Two-photon Rabi model with a Stark term: bounds on ⟨a†a⟩

A doublet (σz = ±1, σ₊ = σ₋† = |↑⟩⟨↓|) couples to an untruncated oscillator a. In units of a's quantum,
H = a†a + 0.25σz + 0.25σz a†a + 0.4(a² + a†²)(σ₊ + σ₋).
Enclose ⟨a†a⟩ in the lowest of the states that H connects to |0,↓⟩ (no quanta).

Bounds are rounded outwards (lower ones down, upper ones up), and pivots are rounded down. Widths come from the printed numbers.

a²σ₊ annihilates |0,↓⟩, and a†²σ₊ and a†²σ₋ alternately generate |0,↓⟩, |2,↑⟩, |4,↓⟩, |6,↑⟩, |8,↓⟩, …. In this chain d(n) = ⟨n|H|n⟩ and β(n) = ⟨n−1|H|n⟩², counting sites from 0.
|4j,↓⟩: d(2j) = 4j − 0.25 − 0.25(4j) = 3j − 0.25, β(2j) = 0.16(4j)(4j−1).
|4j+2,↑⟩: d(2j+1) = (4j+2) + 0.25 + 0.25(4j+2) = 5j + 2.75, β(2j+1) = 0.16(4j+2)(4j+1).
Thus d = −0.25, 2.75, 2.75, 7.75, 5.75, 12.75, 8.75, 17.75, … and β = 0, 0.32, 1.92, 4.8, 8.96, 14.4, 21.12, 29.12, ….

The lowest state is a trial state for H + εa†a, whose lowest level therefore obeys E(ε) ≤ E(0) + ε⟨a†a⟩. So E(0) is needed from above, and E(±ε) from below. The state ψ = (200, −49, 28, −10, 6, −2, 1) has Σψ² = 43326 and Σdψ² = −10000 + 6602.75 + 2156 + 775 + 207 + 51 + 8.75 = −199.5, and the links subtract 2(9800√0.32 + 1372√1.92 + 280√4.8 + 60√8.96 + 12√14.4 + 2√21.12) ≥ 16585.1, so ⟨H⟩ ≤ (−199.5 − 16585.1)/43326 ≤ −0.3874. Its own value of a†a, (4802 + 3136 + 600 + 288 + 40 + 12)/43326 ≈ 0.205, is no bound.

For ε = 0.05, d(2j) = 3.2j − 0.25 and d(2j+1) = 5.2j + 2.85. For any weight q > 0, a link can lower the energy by at most qψ(n)² + (β/q)ψ(n−1)², by a completed square. So H ≥ diag R, with R(n) = d(n) − q(n) − β(n+1)/q(n+1) and q(0) = 0. The weights q(2j) = 0.32(4j) and q(2j+1) = 0.64(4j+2) give
R(2j) = 3.2j − 0.25 − 0.32(4j) − 0.25(4j+1) = 0.92j − 0.5,
R(2j+1) = 5.2j + 2.85 − 0.64(4j+2) − 0.5(4j+3) = 0.64j + 0.07.
Beyond site 7, R(n) ≥ R(9) = 2.63 ≥ x = −0.3785, so there the pivots of H − x, eliminated inwards by p(n) = d(n) − x − β(n+1)/p(n+1), are at least q(n). From q(8) = 5.12, rounding down:
p(7): 18.8285 − 38.4/5.12 → 11.3285
p(6): 9.7285 − 29.12/11.3285 → 7.1579
p(5): 13.6285 − 21.12/7.1579 → 10.6779
p(4): 6.5285 − 14.4/10.6779 → 5.1799
p(3): 8.4285 − 8.96/5.1799 → 6.6987
p(2): 3.3285 − 4.8/6.6987 → 2.6119
p(1): 3.2285 − 1.92/2.6119 → 2.4934
p(0): 0.1285 − 0.32/2.4934 → 0.0001
All are positive, so E(0.05) ≥ −0.3785.

For ε = −0.05, d(2j) = 2.8j − 0.25 and d(2j+1) = 4.8j + 2.65. The same q gives R(2j) = 0.52j − 0.5 and R(2j+1) = 0.24j − 0.13. Beyond site 7, R(n) ≥ R(9) = 0.83 ≥ x = −0.3999, and from q(8) = 5.12:
p(7): 17.4499 − 38.4/5.12 → 9.9499
p(6): 8.5499 − 29.12/9.9499 → 5.6232
p(5): 12.6499 − 21.12/5.6232 → 8.894
p(4): 5.7499 − 14.4/8.894 → 4.1308
p(3): 7.8499 − 8.96/4.1308 → 5.6808
p(2): 2.9499 − 4.8/5.6808 → 2.1049
p(1): 3.0499 − 1.92/2.1049 → 2.1377
p(0): 0.1499 − 0.32/2.1377 → 0.0002
So E(−0.05) ≥ −0.3999.

Hence ⟨a†a⟩ ≥ (−0.3785 + 0.3874)/0.05 = 0.178 and ⟨a†a⟩ ≤ (−0.3874 + 0.3999)/0.05 = 0.25. With more digits in the energies, and ⟨a†a⟩ ≈ 0.207 as the scale:
last site kept | ε | lower | upper | width/⟨a†a⟩
3 | ±0.1 | 0.10 | 0.46 | 1.7
3 | ±0.01 | −0.64 | 1.15 | 8.6
3 | ±0.001 | −8.6 | 9.1 | 86
7 | ±0.1 | 0.16 | 0.31 | 0.72
7 | ±0.01 | 0.196 | 0.221 | 0.12
7 | ±0.001 | 0.14 | 0.28 | 0.68
16 | ±0.1 | 0.16 | 0.30 | 0.68
16 | ±0.01 | 0.201 | 0.213 | 0.058
16 | ±0.001 | 0.2067 | 0.2079 | 0.0058

The curvature −E″(0) ≈ 1.1 adds about 1.1|ε| to the width at small ε, while errors in the energies are divided by |ε|. From the row with last site 16 and ε = ±0.001, 0.2067 ≤ ⟨a†a⟩ ≤ 0.2079.